Raising a 2-RDM bound without knowing the answer: 10 electrons in 8 orbitals of methyl isocyanate with its C1–N bond stretched to 2.70 Å

Methyl isocyanate (C₂H₃NO, SMILES CN=C=O, with its heavy atoms numbered from the left), with its C1–N bond stretched from 1.41 to 2.70 Å. Its heavy atoms lie in the xy plane. Bond lengths in Å: N–C3 1.19; C3–O 1.16; C1–H5, C1–H6 1.09. We keep 10 electrons in 8 localized RHF/6-31G orbitals, and freeze the other 20. Filled in the mean field: 1 = π(N–C3), 2 = σ(C1–H5), 3 = σ(C1–H6), 4 = πz(C3–O), 5 = sp(N). Empty: 6 = σ*(C1–H5), 7 = σ*(C1–H6), 8 = σ*(C1–N).

H = Σ h_pq E_pq + ½ Σ (pq|rs)(E_pq E_rs − δ_qr E_ps), where E_pq = a_p†a_q + b_p†b_q, and a and b annihilate up and down electrons. Our bounds are for this finite model, defined by these rounded integrals, with h_pq = h_qp, (pq|rs) = (qp|rs) = (rs|pq) and all others zero. Repulsion integrals under 12 were replaced by their mean field. All energies are in millihartree.
h11 = −3114, h22 = −3359, h33 = −3359, h44 = −2553, h55 = −3410, h66 = −2421, h77 = −2421, h88 = −3156, h12 = −7, h13 = −7, h15 = −99, h16 = −37, h17 = −37, h18 = 13, h23 = −161, h25 = −8, h26 = −267, h27 = −58, h28 = −26, h35 = −8, h36 = −58, h37 = −267, h38 = −26, h58 = 42, h67 = −19, h68 = −14, h78 = −14
(11|11) = 470, (11|22) = 203, (11|33) = 203, (11|44) = 255, (11|55) = 481, (11|66) = 196, (11|77) = 196, (11|88) = 298, (22|22) = 700, (22|33) = 421, (22|44) = 108, (22|55) = 197, (22|66) = 638, (22|77) = 409, (22|88) = 449, (33|33) = 700, (33|44) = 108, (33|55) = 197, (33|66) = 409, (33|77) = 638, (33|88) = 449, (44|44) = 681, (44|55) = 215, (44|66) = 107, (44|77) = 107, (44|88) = 150, (55|55) = 697, (55|66) = 191, (55|77) = 191, (55|88) = 315, (66|66) = 638, (66|77) = 395, (66|88) = 425, (77|77) = 638, (77|88) = 425, (88|88) = 526
(15|15) = 60, (18|18) = 73, (23|23) = 18, (26|26) = 159, (27|27) = 20, (28|28) = 36, (36|36) = 20, (37|37) = 159, (38|38) = 36, (58|58) = 37, (67|67) = 17, (68|68) = 24, (78|78) = 24
(11|18) = −87, (11|26) = 23, (11|28) = 13, (11|37) = 23, (11|38) = 13, (11|58) = −48, (22|15) = 33, (22|16) = 18, (22|18) = 90, (22|23) = 19, (22|36) = 29, (22|37) = 96, (22|38) = −14, (22|58) = 37, (22|78) = −24, (33|15) = 33, (33|17) = 18, (33|18) = 90, (33|23) = 19, (33|26) = 96, (33|27) = 29, (33|28) = −14, (33|58) = 37, (33|68) = −24, (44|15) = −21, (44|18) = −42, (55|15) = −13, (55|18) = −95, (55|26) = 22, (55|28) = 14, (55|37) = 22, (55|38) = 14, (55|58) = −94, (66|15) = 30, (66|16) = 18, (66|18) = 84, (66|26) = −30, (66|36) = 23, (66|37) = 92, (66|58) = 34, (66|78) = −18, (77|15) = 30, (77|17) = 18, (77|18) = 84, (77|26) = 92, (77|27) = 23, (77|37) = −30, (77|58) = 34, (77|68) = −18, (88|15) = 43, (88|18) = 74, (88|26) = 105, (88|28) = 14, (88|37) = 105, (88|38) = 14, (88|58) = 21, (88|67) = −13
(12|28) = 12, (13|38) = 12, (15|58) = −13, (18|26) = 28, (18|37) = 28, (18|58) = 39, (23|27) = 16, (23|36) = 16, (23|67) = 14, (26|37) = 41, (26|58) = 12, (27|36) = 14, (27|67) = 16, (28|38) = 16, (28|68) = 25, (36|67) = 16, (37|58) = 12, (38|78) = 25

We want a good lower bound on the energy E of the lowest singlet, and will compare with a trial state only at the end. The variational 2-RDM (two-electron reduced density matrix) lower bound, or bootstrap, is a semidefinite program. Its unknowns are the one- and two-body moments (expectation values), and it minimizes ⟨H⟩ under conditions that the true state meets. The moments that it finds, the minimizer, need not be those of any state. They can be taken real, and averaged over spin rotations and the changes of orbitals' signs that leave H unchanged. We start with the sum rules ⟨N⟩ = 10, ⟨E_pq N⟩ = 10⟨E_pq⟩ and ⟨S²⟩ = 0, and with ⟨O†O⟩ ≥ 0 for every O that removes two electrons (the P condition), adds two (Q) or moves one (G). At each step we try further conditions, going on to larger ones, up to a limit, if none gains much. We shortlist them by their results, and from that list keep the cheapest that gains at least half as much as the best.

For orbital 1, say, α1 = a1†a1, β1 = b1†b1, α1′ = 1 − α1, n1 = E11, m1 = 2 − n1, S1 is its spin, and s1 and d1 project on single and double occupation. Numbers are computed in floating point unless they are called proved. Proved bounds are rounded outwards. Unproved energies and gains can be off by 1 in their last digit, as we round them so that they add up. Working uses the printed numbers, an expectation value given without working uses the unrounded moments, and a 0 may be a small number rounded.

Step 1. P, Q and G give −19007.491. We show a few of the moments, rounded, in units of 10⁻⁴.
moment | meaning | minimizer
n8 | electrons in σ*(C1–N) | 1030
m1 | holes in π(N–C3) | 898
m2 | holes in σ(C1–H5) | 252
m1n8 | holes in π(N–C3) times electrons in σ*(C1–N) | 1447
m2n6 | holes in σ(C1–H5) times electrons in σ*(C1–H5) | 450
m3n7 | holes in σ(C1–H6) times electrons in σ*(C1–H6) | 450
S1·S8 | spin correlation of π(N–C3) and σ*(C1–N) | −239
S1·S5 | spin correlation of π(N–C3) and sp(N) | −57
S2·S6 | spin correlation of σ(C1–H5) and σ*(C1–H5) | −25
E81² | a pair from π(N–C3) to σ*(C1–N) | −2873
E62² | a pair from σ(C1–H5) to σ*(C1–H5) | −1943
E73² | a pair from σ(C1–H6) to σ*(C1–H6) | −1943

Erdahl's T1 condition is ⟨O†O + OO†⟩ ≥ 0 for any sum O of products of three annihilators. The three-body terms cancel. T2 is like T1, but for products of a creator followed by two annihilators. The negative eigenvalues of the whole T1 matrix, over spin orbitals, add up to −1531 in those units, with most weight on products of the orbitals 268 (8%), 378 (8%), 236 (6%) and 237 (6%). Those of T2 add up to −7744, led by 8†26 (3%), 8†37 (3%), 1†26 (3%) and 1†37 (3%).

To find the numbered tests, we scan thousands of simple inequalities at the minimizer, and pick a few that it breaks, favouring short ones with a large estimated gain.

(1) W = 3 S2·S6 − 5 S2·S7 vanishes unless σ(C1–H5) has an unpaired electron. If only orbital 6 has one too, W ≥ −9/4, and if only 7 has, W ≥ −5/4. If both have, W is −½ in the quartet and −3 or 4 in the doublets. So W ≥ −3 s2.
⟨3 s2 + 3 S2·S6 − 5 S2·S7⟩ = 3(35) + 3(−25) − 5(16) = −50, which is impossible.

(2) This tests the amplitude for moving two electrons from σ(C1–H5) and σ*(C1–H5) to σ(C1–H6) and σ*(C1–H6) with the T1 operators u = b2a6a7, v = a3a7b7 and w = a2a6b7, writing (u,v) for ⟨u†v + vu†⟩.
(u,u) = ⟨β2α6α7 + β2′α6′α7′⟩ = ⟨½ m2 − ¼ m2n6 − ¼ m2n7 + ¼ n6n7 − ⅓ S2·S6 − ⅓ S2·S7 + ⅓ S6·S7⟩ = ½(252) − ¼(450) − ¼(133) + ¼(127) − ⅓(−25) − ⅓(16) + ⅓(−22) ≈ 7.7
(v,v) = ⟨α3α7β7 + α3′α7′β7′⟩ = ⟨½ m3 + d7 − ½ m3n7⟩ = ½(252) + 101 − ½(450) = 2
(w,w) = ⟨α2α6β7 + α2′α6′β7′⟩ = ⟨½ m2 − ¼ m2n6 − ¼ m2n7 + ¼ n6n7 + ⅓ S2·S6 − ⅓ S2·S7 − ⅓ S6·S7⟩ = ½(252) − ¼(450) − ¼(133) + ¼(127) + ⅓(−25) − ⅓(16) − ⅓(−22) ≈ 5.7
(u,v) = ⟨a3†b7†b2a6⟩ = ⟨⅙ E32E76 + ⅓ E72E36⟩ = ⅙(−29) + ⅓(−20) = −11.5
(u,w) = ⟨−a2†b7†b2a7⟩ = ⟨⅔ S2·S7⟩ = ⅔(16) ≈ 10.7
(v,w) = ⟨a3†a7†a6a2⟩ = ⟨⅙ E32E76 − ⅙ E72E36⟩ = ⅙(−29) − ⅙(−20) = −1.5
For O = 2u + 2v − w, (O,O) = 4(7.7) + 4(2) + 5.7 + 8(−11.5) − 4(10.7) − 4(−1.5) ≈ −84, which is impossible.

T2′ extends T2 by letting each of its two squares add its own single annihilators, on any of the same orbitals, to O. Braces limit O to some orbitals. Three sets in braces give the orbitals for each of O's three factors. Doublet or quartet limits O to that spin. We can ask that a few orbitals have a positive reduced density matrix, with only the electron numbers and spins that the other orbitals can complete. Its higher moments are new unknowns, shared with any other condition on those orbitals.
A condition's cost is its number of Lagrange multipliers: one for an equation or inequality, and r(r + 1)/2 for each spin block with r rows, which makes 6304 for P, Q and G. Its least eigenvalue is that of its matrix at the current minimizer, in the moments' units, with a row for each distinct product of operators. Its gain is the rise in the bound when we add it and solve again. A density matrix has a row for each allowed state. Higher moments are chosen to make the least eigenvalue as large as possible, even where kept conditions share them.
To search for good orbitals for a type of condition, we estimate the gains of many choices, solve with up to three of the most promising, and list the best. Other candidates may just take the orbitals of a numbered test. In all we solve with 14 conditions, and list 9.
condition | cost | least eigenvalue | gain
(1) alone | 1 | – | 0.056
(2) alone | 1 | – | 0.057
T2′ on {2,3} | 81 | −6.7 | 0.052
T1 on {2,3,6,7} | 220 | −20 | 0.925
(1) for every choice of orbitals | 336 | – | 0.112
T1 on {6,7}{2,3,8}{3,6,8} | 370 | −31 | 1.046
T1 on {2,3,6,7,8} | 875 | −39 | 2.260
density matrix of {2,3,6,7} | 902 | −1.2 | 2.549
doublet T1 on {2,3,8}{2,6,7}{1,2,3,7,8} | 1275 | −40 | 2.258
We keep T1 on {2,3,6,7,8}, and the bound rises to −19005.231.

Step 2. From here on we mostly pick moments that have changed a lot, or that a test below depends on.
moment | meaning | last minimizer | minimizer
m2n7 | holes in σ(C1–H5) times electrons in σ*(C1–H6) | 133 | 65
m3n6 | holes in σ(C1–H6) times electrons in σ*(C1–H5) | 133 | 65
n6n7 | electrons in σ*(C1–H5) times electrons in σ*(C1–H6) | 127 | 27
E32 | an electron from σ(C1–H5) to σ(C1–H6) | 29 | 51
E81E26 | electrons from π(N–C3) to σ*(C1–N) and from σ*(C1–H5) to σ(C1–H5) | 248 | 234

The negative eigenvalues of T1 add up to −690, led by 126 (7%), 137 (7%), 128 (6%) and 138 (6%). Those of T2 add up to −3968, led by 8†18 (3%), 1†26 (3%), 1†37 (3%) and 8†26 (2%).

We solve with 20 conditions, and list 11.
condition | cost | least eigenvalue | gain
density matrix of {2,3,6} | 105 | −0.76 | 0.391
T1 on {2,3}{6,8}{1,2,5,6} | 484 | −16 | 0.233
T2′ on {2,3,6} | 606 | −11 | 0.354
T1 on {1,2,5,6,8} | 875 | −27 | 0.233
doublet T1 on {2,7,8}{1,3,6,8}{2,3,6,7} | 1596 | −26 | 0.534
T1 on {1,2,3,5,7,8} | 2695 | −37 | 0.646
T2′ on {2,3,6,7} | 2928 | −14 | 0.720
T2 on {2,3,6,7}†{2,3}{1,2,3,6,7,8} | 3906 | −28 | 1.015
doublet T1 on {1,2,3,5,6,7,8} | 6328 | −47 | 1.601
T1 on {1,2,3,5,6,7,8} | 6958 | −47 | 1.602
T2 on {1,2,3,7,8}†{2,3,8}{1,2,3,6,7,8} | 11010 | −33 | 1.376
We keep T2 on {2,3,6,7}†{2,3}{1,2,3,6,7,8}, and the bound rises to −19004.216.

Step 3.
moment | meaning | last minimizer | minimizer
m2m3 | holes in σ(C1–H5) times holes in σ(C1–H6) | 100 | 64
m2n8 | holes in σ(C1–H5) times electrons in σ*(C1–N) | 233 | 196
m3n8 | holes in σ(C1–H6) times electrons in σ*(C1–N) | 233 | 196
E86 | an electron from σ*(C1–H5) to σ*(C1–N) | 90 | 97
E87 | an electron from σ*(C1–H6) to σ*(C1–N) | 90 | 97

The negative eigenvalues of T1 add up to −380, led by 126 (6%), 137 (6%), 268 (6%) and 378 (6%). Those of T2 add up to −2234, led by 8†18 (4%), 1†18 (3%), 8†26 (3%) and 8†37 (3%).

We solve with 4 conditions, and list 3.
condition | cost | least eigenvalue | gain
T1 on {2,3,6,7}{1,5,6,7,8}{2,3,6,7,8} | 4206 | −22 | 0.615
T2′ on {2,3,6,7,8} | 10455 | −19 | 0.716
doublet T1 | 14196 | −31 | 0.883
We keep T1 on {2,3,6,7}{1,5,6,7,8}{2,3,6,7,8}, and the bound rises to −19003.601.

Step 4.
moment | meaning | last minimizer | minimizer
m1n6 | holes in π(N–C3) times electrons in σ*(C1–H5) | 131 | 77
n6n8 | electrons in σ*(C1–H5) times electrons in σ*(C1–N) | 167 | 107
n7n8 | electrons in σ*(C1–H6) times electrons in σ*(C1–N) | 167 | 107
E51 | an electron from π(N–C3) to sp(N) | −321 | −312
E72E63 | electrons from σ(C1–H5) to σ*(C1–H6) and from σ(C1–H6) to σ*(C1–H5) | −37 | −59

The negative eigenvalues of T1 add up to −98, led by 188 (11%), 118 (8%), 266 (5%) and 377 (5%). Those of T2 add up to −855, led by 8†18 (5%), 1†18 (4%), 8†26 (3%) and 8†37 (3%).

We solve with 7 conditions, and list 5.
condition | cost | least eigenvalue | gain
T1 on {1,2,3,5,6,8} | 2695 | −8.1 | 0.071
T2′ on {2,3,7,8} | 2928 | −2.5 | 0.026
quartet T2 on {1,2,3,5,6,7}†{1,3,4,5,6,7,8}{2,3,4,5,6,7,8} | 14196 | −9.1 | 0.323
all of T1 | 15792 | −13 | 0.268
T2′ on {1,2,3,6,7,8} | 30201 | −24 | 0.813
We keep T2′ on {1,2,3,6,7,8}, and the bound rises to −19002.788.

Step 5.
moment | meaning | last minimizer | minimizer
m2n8 | holes in σ(C1–H5) times electrons in σ*(C1–N) | 135 | 73
n6n8 | electrons in σ*(C1–H5) times electrons in σ*(C1–N) | 107 | 48
n7n8 | electrons in σ*(C1–H6) times electrons in σ*(C1–N) | 107 | 48
E82E65 | electrons from σ(C1–H5) to σ*(C1–N) and from sp(N) to σ*(C1–H5) | 74 | 150
E83E75 | electrons from σ(C1–H6) to σ*(C1–N) and from sp(N) to σ*(C1–H6) | 74 | 150

The negative eigenvalues of T1 add up to −7, led by 568 (13%), 578 (13%), 588 (7%) and 188 (6%). Those of T2 add up to −144, led by 8†18 (12%), 1†18 (8%), 5†18 (6%) and 1†58 (5%).

We solve with 5 conditions, and list 4.
condition | cost | least eigenvalue | gain
density matrix of {1,2,3,4} | 902 | 0 | 0.000
T2′ on {1,5,6,7,8} | 10455 | −0.56 | 0.001
quartet T2 on {1,2,3,5,6,7}†{1,3,4,5,6,7,8}{2,3,4,5,6,7,8} | 14196 | −1.5 | 0.018
all of T1 | 15792 | −1.3 | 0.013
The last addition has cut the gain of quartet T2 on {1,2,3,5,6,7}†{1,3,4,5,6,7,8}{2,3,4,5,6,7,8} from 0.323 to 0.018. We keep quartet T2 on {1,2,3,5,6,7}†{1,3,4,5,6,7,8}{2,3,4,5,6,7,8}, and the bound rises to −19002.770.

We stop here, as the conditions' gains have become small next to their total so far.

How much is still missing? The bound has risen by 4.721, while the sum of T2's negative eigenvalues, in units of 10⁻⁴, has gone from −7744 to −113. But that sum can't see what T2 itself misses, so a small one doesn't mean a small gap. To know, we need an upper bound.
A configuration lists the number of electrons in each orbital. The upper bound comes from a trial state, here the lowest singlet eigenvector, at −19002.312. Its main configurations, with their weights rounded down, are 22222000 91.7%, 12222001 2.6%, 02222002 2.0%, 20222200 0.76%, 22022020 0.76%, 12221002 0.70%. So the gap was 5.179 and is now 0.458, with 91% of it closed.

These five additions cost 53384. Leaving out each addition in turn would lose 0.000, 0.000, 0.003, 0.508 and 0.018. So T2 on {2,3,6,7}†{2,3}{1,2,3,6,7,8}, for one, could now be dropped. For comparison, P, Q and G would leave 1.317 with all of T1 at a cost of 15792, or 0.107 with all of T2′ at a cost of 164856.

For the conditions that we kept, the Lagrange multipliers write H as a constant plus terms with nonnegative expectation values (a sum-of-squares certificate, too long to print). Rounding them and the trial state, checking in exact arithmetic and rounding the result outwards proves −19002.770 ≤ E ≤ −19002.311.
Evaluating the certificate in the trial state shows where the remaining gap is, rounded so as to add up: 0.007 in P, 0.020 in Q, 0.226 in G, 0.012 in T1 on {2,3,6,7}{1,5,6,7,8}{2,3,6,7,8}, 0.162 in T2′ on {1,2,3,6,7,8} and 0.031 in quartet T2 on {1,2,3,5,6,7}†{1,3,4,5,6,7,8}{2,3,4,5,6,7,8}. The other conditions have under 0.001 each.